Magnetization steps of spins 1 on a pair of 7-rings joined by one bond

All 14 sites have spin s = 1. H = Σ J Sᵢ·Sⱼ over 15 bonds:
J = 1 on 1–2, 1–7, 1–8, 2–3, 3–4, 4–5, 5–6, 6–7, 8–9, 8–14, 9–10, 10–11, 11–12, 12–13, 13–14
Bound the lowest energy E(S) of each total spin. With M the total Sᶻ, which M are provably the ground state's in H − hM?

Bounds on E(S) are rounded outwards (lower ones down, upper ones up), and the largest ε is rounded up. Gaps, steps and percentages come from the printed numbers.

The polarized state has E(14) = 15×1 = 15. A magnon Σ uᵢS⁻ᵢ lowers this by ε if εuᵢ = Σⱼ J sⱼ(uᵢ − uⱼ). Here Σⱼ J sⱼ is 3 on {1,8} and 2 on {2…7,9…14}, which leads to ε(ε³ − 7ε² + 14ε − 7)³(ε⁴ − 9ε³ + 24ε² − 19ε + 2) = 0. The largest ε is the top root of ε⁴ − 9ε³ + 24ε² − 19ε + 2, just under 4.8225. With each spin split into 2s spins 1/2, magnons are bosons whose hard cores and SᶻSᶻ repulsion (J > 0) only raise the energy, so E(14 − k) ≥ 15 − 4.8225k, and ε is the saturation field.

For S = 10, split H − 4M into solvable pieces, whose minima add up to a lower bound. S(A) sums the spins on the sites A, and a ⊗ b → c gives the sizes of two spins and of their sum. M′ is a piece's own M:
  S₁·S₈ − 2M′ is least at 1 ⊗ 1 → 1: −1 − 2×1 = −3
  S₂·S₃ − 2M′ is least at 1 ⊗ 1 → 1: −1 − 2×1 = −3; likewise S₆·S₇, S₉·S₁₀ and S₁₃·S₁₄
  S₃·S₄ − 2M′ is least at 1 ⊗ 1 → 1: −1 − 2×1 = −3; likewise S₅·S₆, S₁₀·S₁₁ and S₁₂·S₁₃
  S₄·S₅ − 2M′ is least at 1 ⊗ 1 → 1: −1 − 2×1 = −3; likewise S₁₁·S₁₂
  S₁·S(2,7) − 2M′ is least at 1 ⊗ 2 → 1: −3 − 2×1 = −5; likewise S₈·S(9,14)
The pieces' fields total 2×2 = 4 on every site. The sum is −3 − 4×3 − 4×3 − 2×3 − 2×5 = −43, so at M = S, E(S) ≥ −43 + 4S.

A moment bound minimizes ⟨H⟩ requiring only ⟨O†O⟩ ≥ 0 for spin polynomials O of a given degree (at degree 3, scalars and vectors on connected sites), and that S² acts as S(S+1) in the moments used. From degree 2 it also uses two facts about a sector's lowest state: ⟨[H, Sᵢ·Sⱼ×Sₖ]⟩ = 0, and ⟨[O, [H, O]]⟩ ≥ 0 for O = Σ c Sᵢ·Sⱼ. At S = 10 the sizes are 22 (<0.1 s), 704 (1 s) and 1289 (2 s) moments. Certified bounds on E(S), with the pieces retuned for each S:
S | multiplets | magnons ≥ | pieces ≥ | degree 1 ≥ | degree 2 ≥ | degree 3 ≥ | trial ≤
13 | 13 | 10.177 | 10.000 | −1.444 | 10.060 | 10.176 | 10.178
12 | 91 | 5.355 | 5.000 | −5.175 | 5.762 | 6.083 | 6.197
11 | 441 | 0.532 | 1.000 | −8.609 | 1.831 | 2.257 | 2.589
10 | 1638 | −4.290 | −3.000 | −11.748 | −1.770 | −1.354 | −0.977
9 | 4914 | −9.113 | −7.000 | −14.594 | −5.052 | −4.649 | −4.027
8 | 12,285 | −13.935 | −11.000 | −17.149 | −8.017 | −7.615 | −6.971
7 | 26,091 | −18.758 | −15.000 | −19.413 | −10.665 | −10.273 | −9.501
6 | 47,619 | −23.580 | −17.500 | −21.388 | −12.999 | −12.626 | −11.798
5 | 75,075 | −28.403 | −19.500 | −23.073 | −15.017 | −14.670 | −13.827
4 | 102,102 | −33.225 | −21.429 | −24.470 | −16.712 | −16.395 | −15.582
3 | 118,482 | −38.048 | −22.000 | −25.581 | −18.069 | −17.781 | −17.070
2 | 113,841 | −42.870 | −22.000 | −26.408 | −19.051 | −18.816 | −18.181
1 | 83,097 | −47.693 | −22.000 | −26.955 | −19.659 | −19.486 | −19.190
0 | 30,537 | −52.515 | −22.000 | −27.228 | −19.938 | −19.781 | −19.704

Relative to the spectrum's width, about 15 + 19.704 = 34.704, the worst gaps to the trial energies are 95% for magnons (at S = 0), 17% for pieces (at S = 4), 33% for degree 1 (at S = 13), 3.5% for degree 2 (at S = 6) and 2.4% for degree 3 (at S = 5).

M = S is lowest wherever its trial energy − hS is below the lower bound − hS′ of every other spin S′. That proves these steps below saturation:
  M = 0 between h = 0 and −19.486 + 19.704 = 0.218
  M = 12 between h = 6.197 − 2.257 = 3.94 and 10.177 − 6.197 = 3.98
  M = 13 between h = 10.178 − 6.083 = 4.095 and 15 − 10.178 = 4.822
The widest of these, at 13/14 of the full M, spans 15% of the saturation field. The table leaves M = 1, 2, 3, 4, 5, 6, 7, 8, 9, 10 and 11 undecided.